31 particles with the logarithmic repulsion −ln r in a periodic 2D cell

31 identical classical particles lie in a periodic cell of area 31, which is a 1 : 2 rectangle. They and their images interact by v(r) = −ln r, in a uniform neutralizing background. Enclose e₀, the least value of the energy per particle e.

Bounds, including those on the frustration, are rounded outwards (lower ones down, upper ones up). Gaps come from the printed bounds.

The edges are 3.937, 7.874, and the wave exp(2πik·x) with indices (n₁ n₂) has k² = q/62, where q = 4n₁² + n₂². Take Ewald's split v = s + w with s = ½E₁(πr²), and let a hat denote the Fourier transform. Then e = b + ½ Σ s(r) + ½ Σ m ŵ(k). The first sum is over a particle's partners and images, averaged over particles, and the second over k ≠ 0, with m = |Σ exp(2πik·x)|²/961. The constant is b = [−ŝ(0) − w(0)]/2 = −0.680486. Both sums are nonnegative, so e₀ ≥ −0.6805.

A Bravais lattice fits if its reciprocal basis has integer indices with determinant ±31. The best found are:
basis | q | first three r (partners) | ½ Σ s | ½ Σ m ŵ | e, at most
(4 1) (1 8) | 65, 68 | 1.024 (2), 1.047 (2), 1.171 (2) | 0.009545 | 0.011832 | −0.65910
(3 5) (2 −7) | 61, 65 | 0.992 (2), 1.024 (2), 1.295 (2) | 0.01077 | 0.01351 | −0.65620
(1 7) (4 −3) | 53, 73 | 0.925 (2), 1.085 (2), 1.368 (2) | 0.01277 | 0.01635 | −0.65136
(3 −4) (1 9) | 52, 85 | 0.916 (2), 1.171 (2), 1.198 (2) | 0.01278 | 0.01640 | −0.65130
None of 304 numerical descents beats the first.

Following Delsarte and Yudin, move a function g(x) = Σ g_k cos(2πk·x)/31 from the first sum to the second. Both stay nonnegative if g lies below s summed over images and g_k ≥ −ŵ(k), and the bound rises by [g₀ − g(0)]/2. Linear programs find g, and Taylor bounds on boxes prove the inequality. Gaps are relative to the 0.0214 between b and the upper bound. Unused waves have g_k = 0, so their ½ Σ m ŵ is dropped, which is listed for the best trial on the same scale. The relaxed (dual) optimum can give an unused wave an impossible m ≤ −0.002, and the first with k² < 5.5 is named.
q up to | waves | lower bound | gap | dropped | violated | seconds
20 | 36 | −0.6782 | 89% | 55% | m(0 5) = −0.13 | 0.2
41 | 70 | −0.6729 | 64% | 55% | m(3 3) = −0.46 | 0.4
68 | 112 | −0.6695 | 49% | 7.3% | m(3 7) = −0.15 | 0.4
137 | 216 | −0.66049 | 6.5% | under 0.1% | m(4 9) = −0.18 | 0.6
208 | 334 | −0.66027 | 5.5% | under 0.1% | m(7 5) = −0.016 | 1.5
305 | 482 | −0.66027 | 5.5% | under 0.1% | m(6 13) = −0.0054 | 1.4
So −0.66027 ≤ e₀ ≤ −0.65910.

Some waves of the best certificate, with m averaged over those related by symmetry (uncertified; 0 means zero within the solvers' tolerance):
indices | number | q | k | ŵ | ŵ + g_k | m, relaxed | m, trial
(0 1) | 2 | 1 | 0.127 | 9.38 | 9.39 | 0 | 0
(0 2) | 2 | 4 | 0.254 | 2.01 | 2.02 | 0 | 0
(1 0) | 2 | 4 | 0.254 | 2.01 | 2.02 | 0 | 0
(2 6) | 4 | 52 | 0.916 | 0.0136 | 0.00437 | 0 | 0
(3 4) | 4 | 52 | 0.916 | 0.0136 | 0.00416 | 0 | 0
(1 7) | 4 | 53 | 0.925 | 0.0127 | 0.00429 | 0 | 0
(3 5) | 4 | 61 | 0.992 | 0.00735 | 0.00070 | 0 | 0
(0 8) | 2 | 64 | 1.016 | 0.00602 | 0 | 0.0018 | 0
(4 0) | 2 | 64 | 1.016 | 0.00602 | 0 | 0.020 | 0
(2 7) | 4 | 65 | 1.024 | 0.00564 | 0 | 0.0022 | 0
(4 1) | 4 | 65 | 1.024 | 0.00564 | 0 | 0.0011 | 0.50
(1 8) | 4 | 68 | 1.047 | 0.00463 | 0 | 0.32 | 0.50
(4 2) | 4 | 68 | 1.047 | 0.00463 | 0 | 0.29 | 0
(3 6) | 4 | 72 | 1.078 | 0.00357 | 0 | 0.45 | 0
(4 3) | 4 | 73 | 1.085 | 0.00335 | 0 | 0.19 | 0
(2 8) | 4 | 80 | 1.136 | 0.00214 | 0 | 0.073 | 0
(4 4) | 4 | 80 | 1.136 | 0.00214 | 0 | 0.033 | 0
(0 9) | 2 | 81 | 1.143 | 0.00201 | 0 | 0.043 | 0
(1 9) | 4 | 85 | 1.171 | 0.00156 | 0 | 0.12 | 0
(3 7) | 4 | 85 | 1.171 | 0.00156 | 2.8×10⁻⁵ | 0 | 0.50
(5 9) | 4 | 181 | 1.709 | 5.67×10⁻⁶ | 7.4×10⁻⁵ | 0 | 0.50
Over all waves, and from unrounded values, the trial's ½ Σ (ŵ + g_k) m is 12% of the gap, with 6% from (5 9), and its pairs' s − g is the rest.

The infinite triangular crystal has e = −0.660559. This cell provably frustrates it, by between 0.00028 and 0.0015 per particle.